An electron in a disc with a magnetic field, a flux line and a Robin wall: local-energy bounds

In effective atomic units, H = ½(−i∇ + A)² acts in the 2D continuum region r < 1, with ∂ψ/∂r = −0.25ψ at r = 1. The vector potential A_φ = 4r + 0.25/r describes a uniform field B = 8 and a line of 0.25 flux quanta at the centre. States go as e^(imφ). The wave function is regular at r = 0. Bound E, the lowest level with m = 0, from both sides. Levels are counted within that sector.

Bounds, including intermediate ones, are rounded outwards (lower ones down, upper ones up). Gaps and shortfalls come from the printed numbers.

Here ½(m/r + A_φ)² = 0.03125/r² + 1 + 8r², so the kinetic energy has angular momentum 1/4. Since 1 + 8r² ≥ 1, and the lowest level without it is at least 0.5602, E ≥ 1.560.

Put r = x and write the radial function as r^(1/4) f(x). On 0 < x < 1,
  Hf = [−2x f″ − 3f′ + (4x + 32x³)f]/(4x).
The boundary condition is f′(1) = −½f(1). If f > 0 inside, E lies between the extremes of the local energy e = Hf/f (Barta). For e to stay finite, f needs f′(0) = 0.

For f = a₀ + a₁x + a₂x² that means a₁ = 0 and a₀ + 3a₁ + 5a₂ = 0, so f = 5 − x². Then e = (15 + 78x² − 16x⁴)/(10 − 2x²), which is least at x = 0 and greatest at x = 1, so 1.5 ≤ E ≤ 9.625.

Degree 3 allows:
  f = 5 − 8x² + 5x³,
  f′ = −16x + 15x²,
  f″ = −16 + 30x,
  4x·Hf = 100x − 105x² + 128x³ + 20x⁴ − 256x⁵ + 160x⁶,
  e = (100 − 105x + 128x² + 20x³ − 256x⁴ + 160x⁵)/(20 − 32x² + 20x³).
Expand both polynomials in x^j(1 − x)^(5 − j):
j | numerator | denominator | ratio
0 | 100 | 20 | 5.00
1 | 395 | 100 | 3.95
2 | 708 | 168 | 4.21
3 | 774 | 124 | 6.24
4 | 248 | 44 | 5.64
5 | 47 | 8 | 5.88
The denominators are positive, so f has no other zero and e is a weighted mean of the ratios. Rows 1 and 3, rounded outwards, prove 3.95 ≤ E ≤ 6.25. Subdivision sharpens that to 4.43 ≤ E ≤ 5.88, with e least near x = 0.24.

Degree 8 does better:
  f = 103 − 171x² + 167x⁴ + 26x⁵ − 184x⁶ + 113x⁷ − 20x⁸,
  f′ = −342x + 668x³ + 130x⁴ − 1104x⁵ + 791x⁶ − 160x⁷,
  f″ = −342 + 2004x² + 520x³ − 5520x⁴ + 4746x⁵ − 1120x⁶,
  4x·Hf = 2122x − 3400x³ − 1430x⁴ + 9548x⁵ − 11761x⁶ + 7328x⁷ + 1284x⁸ − 5968x⁹ + 3616x¹⁰ − 640x¹¹,
  e = (2122 − 3400x² − 1430x³ + 9548x⁴ − 11761x⁵ + 7328x⁶ + 1284x⁷ − 5968x⁸ + 3616x⁹ − 640x¹⁰)/(412 − 684x² + 668x⁴ + 104x⁵ − 736x⁶ + 452x⁷ − 80x⁸).
Expand both polynomials in x^j(1 − x)^(10 − j):
j | numerator | denominator | ratio
0 | 2122 | 412 | 5.1505
1 | 21220 | 4120 | 5.1505
2 | 92090 | 17856 | 5.1574
3 | 226010 | 43968 | 5.1403
4 | 349958 | 68036 | 5.1437
5 | 359841 | 69632 | 5.1678
6 | 249313 | 48444 | 5.1464
7 | 118136 | 23044 | 5.1265
8 | 37722 | 7308 | 5.1617
9 | 7337 | 1428 | 5.1380
10 | 699 | 136 | 5.1397
Rows 7 and 5 prove 5.1265 ≤ E ≤ 5.1678. Subdivision sharpens that to 5.1396 ≤ E ≤ 5.1513, with e least near x = 0.992.

The next level in the sector is Δ ≈ 8.16 higher. Polynomials fitted to flatten e about a numerical solution's energy, checked exactly, give:
degree | lower | upper | gap/Δ | seconds
4 | 4.78 | 5.57 | 0.097 | 0.008
6 | 5.116 | 5.179 | 0.0077 | 0.009
8 | 5.1468 | 5.1480 | 1.5e-4 | 0.01
10 | 5.147382 | 5.147406 | 2.9e-6 | 0.02
13 | 5.14739401 | 5.14739453 | 6.4e-8 | 0.03

At E ≈ 5.147 the eigenfunction's series begins 1 − 1.66x² + 1.65x⁴, and f/103 begins 1 − 1.66x² + 1.62x⁴ + 0.252x⁵. The printed f of degree 8 has ⟨r⟩ ≈ 0.5663, against 0.5664 for the eigenfunction (both uncertified). Its bounds are 0.0014 Δ apart, while its mean energy is only 1.2e-7 Δ above E (from unrounded values). The comparison bound falls short of the best upper bound by 0.44 Δ (potential's minimum).

Local-energy bounds on the same level as the outer wall moves:
outer wall's r | lower | upper
0.7 | 3.9800 | 3.9801
0.9 | 4.7391 | 4.7392
1 | 5.1473 | 5.1474
1.3 | 5.8808 | 5.8809
Enlarging the cavity from 0.7 to 0.9 raises the level, which couldn't happen with ψ = 0 on that wall.